Exactly solvable pieces for the spin-1 Heisenberg model on the bilayer square lattice, J = (1, 1)

Spins 1 sit on the infinite bilayer square lattice. Its 2D cell has two sites (A1, A2), and A1(1,0) is A1 shifted by (1,0) cells. Each cell's five bonds form two symmetry classes:
class 1, J₁ = 1: A1–A1(1,0), A1–A1(0,1), A2–A2(1,0), A2–A2(0,1) (in a layer, making separate nets)
class 2, J₂ = 1: A1–A2 (rungs, making dimers)
H = Σ J Sᵢ·Sⱼ counts each bond once, with ħ = 1. Bound the ground-state energy per site, e.

Decimal bounds are rounded outwards (lower ones down, upper ones up). Gaps and percentages come from the printed numbers.

Let cₖ be the mean of ⟨S·S⟩ over class k. The classes have 2 and 1/2 bonds per site, so e = 2c₁ + (1/2)c₂. An operator inequality on a small piece, averaged over its symmetry copies, constrains c₁ and c₂ in any state. Minimizing e under such constraints gives a lower bound. A piece's sites are numbered as listed, and a sum of spins shares its letter with its quantum number.

Single bonds allow −2 ≤ c₁, c₂ ≤ 1, so e ≥ −5, with the optimum c = (−2, −2).

Stars.
(a) On the five-arm star {A1, A2, A1(1,0), A1(−1,0), A1(0,1), A1(0,−1)}, K = S₂+…+S₆ and T = S₁+K give S₁·K = (1/2)T(T+1) − (1/2)K(K+1) − 1, with minimum −6 at (K, T) = (5, 4) (next −5 at (4, 3), then −4 at (3, 2)). Its bonds 1–3, 1–4, 1–5, 1–6 (class 1) and 1–2 (class 2) give 4c₁ + c₂ ≥ −6, which the last optimum's −10 violates.
By (a), e = (1/2)(4c₁ + c₂) ≥ −3, now at c = (−1, −2).

Complete multipartite pieces.
(b) On the square {A1, A2(1,0), A2, A1(1,0)} (opposite corners first), K = S₁+S₂, L = S₃+S₄ and T = K+L give K·L = (1/2)T(T+1) − (1/2)L(L+1) − (1/2)K(K+1), with minimum −6 at (K, L, T) = (2, 2, 0) (next −5 at (2, 2, 1)). Its bonds 1–4, 2–3 (class 1) and 1–3, 2–4 (class 2) give 2c₁ + 2c₂ ≥ −6, which the last optimum's −6 just meets.
They gain nothing, as c = (−1, −2) still satisfies both inequalities kept for these pieces. The other is 4c₁ ≥ −6, from equal weights on the square {A1, A1(1,1), A1(1,0), A1(0,1)} (opposite corners first).

Trial states give upper bounds.
Put A2 down and A1 up, reversing with each step along the first or second axis. Then 4 of 4 and 1 of 1 bonds are antiparallel, so c = (−1, −1) and e ≤ −5/2 = −2.5.
On each antiparallel bond, with i up and j down, now apply exp(−2iθ SˣᵢSʸⱼ), and write s = sin θ, u = cos θ. These gates commute, and a partner of spin S shortens a site's mean spin by u^(2S). Summing 2S over a site's partners gives m = 10. With g = uᵐ⁻¹, a gated bond's ⟨S·S⟩ is multiplied by gᵢgⱼ + s(gᵢ + gⱼ):
  c₁ = −u¹⁸ − 2su⁹
  c₂ = −u¹⁸ − 2su⁹
At s = 0.1, c ≈ (−1.10467, −1.10467) and e ≤ −2.7616.

Each row keeps the pieces above it, except in the last column. Gaps run from the exact fractions above to the −2.7616 of the gated state, relative to its magnitude.
pieces added | inequalities kept for these pieces (the strongest for each left side) | e ≥ | gap | e ≥ from these and single bonds
single bonds | 4 | −5.0000 | 81% | −5.0000
stars | 5 | −3.0000 | 8.6% | −3.0000
complete multipartite pieces | 2 | −3.0000 | 8.6% | −3.7500
The last column also rests on:
  for complete multipartite pieces, e = (1/4)(2c₁ + 2c₂) + (3/8)(4c₁) ≥ −3/2 − 9/4 = −15/4
Of the inequalities kept in all rows together, four aren't printed above, as no bound in the table needs them.

So −3.0000 ≤ e ≤ −2.7616. With e ≤ −2.7616, single bonds and the lettered inequalities force −1.750 ≤ c₁ ≤ −0.880.

Varying J₂ alone also uses:
  4c₁ ≥ −5, from equal weights on the four-arm star {A1, A1(1,0), A1(−1,0), A1(0,1), A1(0,−1)}
The bound is then a broken line:
J₂ | optimal c | e ≥
0 to 1 | (−5/4, −1) | −5/2 − (1/2)J₂
1 to 2 | (−1, −2) | −2 − J₂